Ranking seven arrangements of He₂H₂⁴⁺ at R = 0.8 bohr

Two electrons (three for doublets and quartets) move in the continuum around fixed charges Z = 2, 2, 1 and 1. In atomic units Ĥ is the sum of h = −∇²/2 − ΣZ/r for each electron and the Coulomb energies among the electrons and among the centres. With R = 0.8, the shapes are:
(a) H(1), He(1), He(2) and H(2) lie on a line in that order, with spacing R (D∞h)
(b) He(1), H(1), H(2) and He(2) lie on a line in that order, with spacing R (D∞h)
(c) He(1), H(1), He(2) and H(2) lie on a line in that order, with spacing R (C∞v)
(d) He(1), He(2), H(1) and H(2) lie on a line in that order, with spacing R (C∞v)
(e) He(1), H(1), He(2) and H(2) go round a square of side R (D2h, in the xy plane, with He(1) at (0.57, 0, 0) and H(1) at (0, 0.57, 0))
(f) H(1), He(1), H(2) and He(2) go round a rhombus of side R, whose angle at H(1) is 60° (D2h, in the xy plane, with H(1) at (0.69, 0, 0) and He(1) at (0, 0.40, 0))
(g) He(1), H(1), He(2) and H(2) go round a rhombus of side R, whose angle at He(1) is 60° (D2h, in the xy plane, with He(1) at (0.69, 0, 0) and H(1) at (0, 0.40, 0))
How are their lowest singlets, triplets, doublets and quartets ordered?

Bounds are rounded outwards (lower ones down, upper ones up). Widths come from the printed bounds.

Each shape's own Coulomb energy, and certified bounds on its lowest one-electron levels, are:

shape | centres' energy | lower bounds on the levels of h
(a) | 2·2/0.8 + 4/0.8 + 2·2/1.6 + 1/2.4 ≈ 12.917 | 1σg −6.628, 1σu −4.606, 1πu −3.082
(b) | 1/0.8 + 2·2/0.8 + 2·2/1.6 + 4/2.4 ≈ 10.417 | 1σg −5.227, 1σu −4.602, 2σg −3.104
(c) | 3·2/0.8 + 1/1.6 + 4/1.6 + 2/2.4 ≈ 11.458 | 1σ −5.826, 2σ −4.685, 3σ −2.926
(d) | 1/0.8 + 2/0.8 + 4/0.8 + 2·2/1.6 + 2/2.4 ≈ 12.083 | 1σ −6.364, 2σ −4.368, 3σ −3.077
(e) | 4·2/0.8 + 1/1.1314 + 4/1.1314 ≈ 14.419 | 1ag −6.931, 1b₃u −4.800, 1b₂u −3.873
(f) | 4·2/0.8 + 4/0.8 + 1/1.386 ≈ 15.722 | 1ag −7.494, 1b₂u −4.503, 1b₃u −4.143
(g) | 1/0.8 + 4·2/0.8 + 4/1.3856 ≈ 14.137 | 1ag −6.731, 1b₃u −4.933, 1b₂u −3.581

The electrons' repulsion is positive, so filling those levels gives a lower bound, called bare. Bazley's bound restores part of the repulsion, by the Cauchy–Schwarz inequality 1/r₁₂ ≥ (Q r₁₂ Q)⁻¹ on a set Q of orbital pairs. Correlated Gaussians give the upper bound. If that lies below Bazley's bound ρ on the next level of the same symmetry (or a later one, if several are treated together), their residual, weighted by the inverse kinetic energy, gives a third lower bound (Temple and Lehmann). The lowest singlet has no node and so is totally symmetric, while for other spins the lower bounds are taken over every symmetry and Gaussians are tried in the likeliest. The leading configurations' weights are uncertified. Energies below include the centres' own, unrounded. Each enclosure's width is divided by the difference between the table's highest and lowest upper bounds, and braces group overlapping enclosures.

singlet | lowest found | bare | Bazley | best enclosure | width
(a) | ¹Σg⁺ (1σg)² 98% | −0.340 | 0.945 | [1.02486378, 1.02486765] | 0.00026%
(b) | ¹Σg⁺ (1σg)² 92% | −0.038 | 0.817 | [0.8444887, 0.8445008] | 0.00081%
(c) | ¹Σ⁺ (1σ)² 94% | −0.194 | 0.880 | [0.933677, 0.933817] | 0.0094%
(d) | ¹Σ⁺ (1σ)² 97% | −0.645 | 0.641 | [0.7126138, 0.7126618] | 0.0032%
(e) | ¹Ag (1ag)² 98% | 0.557 | 1.811 | [1.8711494, 1.8711753] | 0.0017%
(f) | ¹Ag (1ag)² 98% | 0.733 | 2.119 | [2.2066595, 2.2066828] | 0.0016%
(g) | ¹Ag (1ag)² 98% | 0.674 | 1.883 | [1.93817397, 1.93817722] | 0.00022%

So (d) < (b) < (c) < (a) < (e) < (g) < (f), with (d) the lowest of these by at least 0.1318269. Of 21 comparisons with the upper bounds, the bare bounds settle 1, Bazley's 21 and the best 21. Without the centres' energy the order is (f) < (e) < (g) < (a) < (d) < (c) < (b).

triplet | lowest found | bare | Bazley | best enclosure | width
(a) | ³Σu⁺ 1σg 1σu 99% | 1.682 | 2.494 | [2.51450891, 2.51451858] | 0.00028%
(b) | ³Σu⁺ 1σg 1σu 99% | 0.587 | 1.146 | [1.15343860, 1.15344365] | 0.00014%
(c) | ³Σ⁺ 1σ 2σ 99% | 0.947 | 1.620 | [1.6349724, 1.6350354] | 0.0018%
(d) | ³Σ⁺ 1σ 2σ 98% | 1.351 | 2.123 | [2.136591, 2.136732] | 0.0040%
(e) | ³B₃u 1ag 1b₃u over 99% | 2.688 | 3.538 | [3.5526497, 3.5526923] | 0.0012%
(f) | ³B₂u 1ag 1b₂u 99% | 3.724 | 4.645 | [4.6650898, 4.6651670] | 0.0022%
(g) | ³B₃u 1ag 1b₃u over 99% | 2.472 | 3.280 | [3.29172494, 3.29172854] | 0.00010%

So (b) < (c) < (d) < (a) < (g) < (e) < (f), with (b) the lowest of these by at least 0.48152875. Of 21 comparisons with the upper bounds, the bare bounds settle 16, Bazley's 21 and the best 21. Without the centres' energy the order is (f) < (e) < (g) < (a) < (d) < (c) < (b).

doublet | lowest found | bare | Bazley | best enclosure | width
(a) | ²Σu⁺ | −4.946 | −1.883 | [−1.7550, −1.7415] | 0.67%
(b) | ²Σu⁺ | −4.640 | −2.341 | [−2.26974, −2.26067] | 0.45%
(c) | ²Σ⁺ | −4.879 | −2.239 | [−2.1369, −2.1169] | 1.0%
(d) | ²Σ⁺ | −5.013 | −2.085 | [−2.0016, −1.9796] | 1.1%
(e) | ²B₃u | −4.243 | −1.094 | [−0.97862, −0.97151] | 0.36%
(f) | ²B₂u | −3.770 | −0.407 | [−0.2724, −0.2603] | 0.60%
(g) | ²B₃u | −4.259 | −1.215 | [−1.11128, −1.10548] | 0.29%

So (b) < (c) < (d) < (a) < (g) < (e) < (f), with (b) the lowest of these by at least 0.12377. Of 21 comparisons with the upper bounds, the bare bounds settle 0, Bazley's 21 and the best 21. Without the centres' energy the order is (f) < (e) < (g) < (a) < (d) < (c) < (b).

quartet | lowest found | bare | Bazley | best enclosure | width
(a) | ⁴Σu⁺ | −1.400 | 0.774 | [0.7818, 0.8178] | 1.3%
(b) | ⁴Σu⁺ | −2.517 | −0.676 | [−0.6656, −0.6436] | 0.77%
(c) | ⁴Σ⁺ | −1.979 | −0.069 | [−0.0629, −0.0223] | 1.4%
(d) | ⁴Σ⁺ | −1.726 | 0.277 | [0.277, 0.3066] | 1.0%
(e) | ⁴B₁g | −1.185 | 1.250 | [1.28399, 1.29119] | 0.25%
(f) | ⁴B₁g | −0.419 | 2.129 | [2.18794, 2.19627] | 0.29%
(g) | ⁴B₁g | −1.109 | 1.225 | [1.24751, 1.25610] | 0.30%

So (b) < (c) < (d) < (a) < (g) < (e) < (f), with (b) the lowest of these by at least 0.5807. Of 21 comparisons with the upper bounds, the bare bounds settle 1, Bazley's 20 and the best 21. Without the centres' energy the order is (f) < (e) < (g) < (a) < (d) < (c) < (b).